Is there a gap in a qutrit chain with the moves 11 ↔ 20 and 12 ↔ 21?

Each site of an infinite chain has the states |0⟩, |1⟩, |2⟩, and H = Σhᵢ, where hᵢ acts on 2 consecutive sites as P₁ + P₂ + P₃, with orthogonal projectors on
P₁: |11⟩ + |20⟩
P₂: |12⟩ − 2|21⟩
P₃: the span of |02⟩, |10⟩, |22⟩
Bound Δ, the infimum of the positive spectrum over all finite defects and domain walls between zero-energy states.

All bounds are rounded outwards (lower ones down, upper ones up). The percentage width comes from the printed bounds, as does the percentage after “at least”, which is rounded down.

The moves conserve the count N(1) + 2N(2). Up to period 3, the repeating pattern on which no term acts is 0.

Upper bounds. H maps a finite defect in such patterns only to other shapes and positions of it, and any positive level among these is at least Δ. A search of hundreds of defects for low levels gave these examples:
- …000 102 000… and …000 1011 000… form a closed class, which stays in place. On it 2H = [[5,1], [1,5]]. Here the lowest level is 2.
- …000 1 000… cannot move. On it H = 1.
- …000 12 000…, …000 21 000…, …000 111 000… and …000 201 000… form a closed class, which stays in place. On it 10H = [[7,−4,5,0], [−4,28,0,0], [5,0,20,5], [0,0,5,25]]. Here the lowest level is at most 0.455909, a root of 20x⁴ − 160x³ + 441x² − 468x + 136.

On 3 sites, h₁+h₂ splits the strings on which it acts into connected classes:
002 (and 3 more with this spectrum): 1
011 020 (and 1 more with this spectrum): [[1,1], [1,3]]/2, characteristic polynomial 2x² − 4x + 1, eigenvalues (2 − √2)/2, (2 + √2)/2
012 021: [[1,−2], [−2,9]]/5, characteristic polynomial 5x² − 10x + 1, eigenvalues (5 − 2√5)/5, (5 + 2√5)/5
022 (and 2 more with this spectrum): 2
111 120 201 210: [[10,5,5,0], [5,7,0,−4], [5,0,5,0], [0,−4,0,18]]/10, characteristic polynomial 20x⁴ − 80x³ + 97x² − 34x + 1, eigenvalues 0.0323, 0.538, 1.46, 1.97
112 121 202 211 220: [[7,−4,5,0,0], [−4,10,0,−4,0], [5,0,15,0,0], [0,−4,0,13,5], [0,0,0,5,15]]/10, characteristic polynomial (x − 2)(50x⁴ − 200x³ + 267x² − 134x + 19), eigenvalues 0.230, 0.740, 1.26, 1.77, …
122 212 221: [[6,−2,0], [−2,5,−2], [0,−2,9]]/5, eigenvalues 3/5, 7/5, 2

A short certificate, checked exactly, is M = 0.35{h₁,h₂} + 0.45{h₂,h₃} + 0.2{h₃,h₄} + 0.6{h₁,h₃} + 0.4{h₂,h₄} + {h₁,h₄} + ΣᵢΣ_P aᵢ(P) Pᵢ ≥ 0, where h = ΣP:
projector | a₁, a₂, a₃, a₄ | 1 − Σa
P₁ | 0.15, 0.28, 0.25, 0.07 | 0.25
P₂ | −0.1, 0.35, 0.35, 0.15 | 0.25
P₃ | 0.01, 0.42, 0.3, 0.02 | 0.25
The anticommutators have total weight 1 at each distance up to 3, as in H², and farther terms commute and have products ≥ 0. So the translates of M add up to at most H² − 0.25H, and Δ ≥ 0.25.

Lower bounds. Let εₘ be the least nonzero level of m consecutive terms with open ends. Terms more than 1 apart commute, so their products are ≥ 0, and ‖h‖ ≤ 1. Squaring the block and adding its translates, as Knabe did, then gives Δ ≥ (mεₘ − 1)/(m − 1), which no length below makes positive. More flexibly, a semidefinite program makes Σᵢⱼhᵢhⱼ/(m − |i − j|) − γΣhᵢ/m + Y⊗1 − 1⊗Y ≥ 0 on the block, where Y acts on the excited states of m − 1 terms, within each class of strings that they connect. Over all translates Y cancels and only distant products are missing, so H² ≥ γH and Δ ≥ γ.
m | largest matrix | εₘ ≥ | in the class of | unknowns in Y | γ | seconds
2 | 5 | 0.0323 | 111 | 5 | fails (≈ −0.58) | 0.03
3 | 12 | 0.1055 | 0012 | 47 | 0.126 | 0.1
4 | 30 | 0.1055 | 00012 | 256 | 0.455908 | 0.4
5 | 76 | 0.1055 | 000012 | – | not run | 0.1
6 | 196 | 0.1055 | 0000012 | – | not run | 0.4

What mattered at m = 4. Each version of that inequality is limited by a worst block state (uncertified), whose products at distance 0, 1, … add up to about the best γ, in units of its energy. With Y = 0 it has ≈0, ≈0, 50, 50% of its energy on successive terms, whereas Y forces equal shares.
version | % of its energy in the leading parts of h | products by distance | γ
Y = 0 | P₂: 50, P₃: 50 | 1.000, −1.193, ≈0, ≈0 | none
no products beyond distance 1 | P₃: 44, P₁: 36, P₂: 20 | 1.000, −1.095 | none
full | P₁: 46, P₃: 37, P₂: 17 | 1.000, −0.816, 0.244, 0.028 | 0.455908

So 0.455908 ≤ Δ ≤ 0.455909, a width of under 0.001% of the upper bound. The level ε₆ ≤ 0.1056, with ≈0, ≈0, ≈0, ≈0, 50, 50% of its energy on successive terms, lies at least 76% below Δ: the ends put it inside the bulk gap.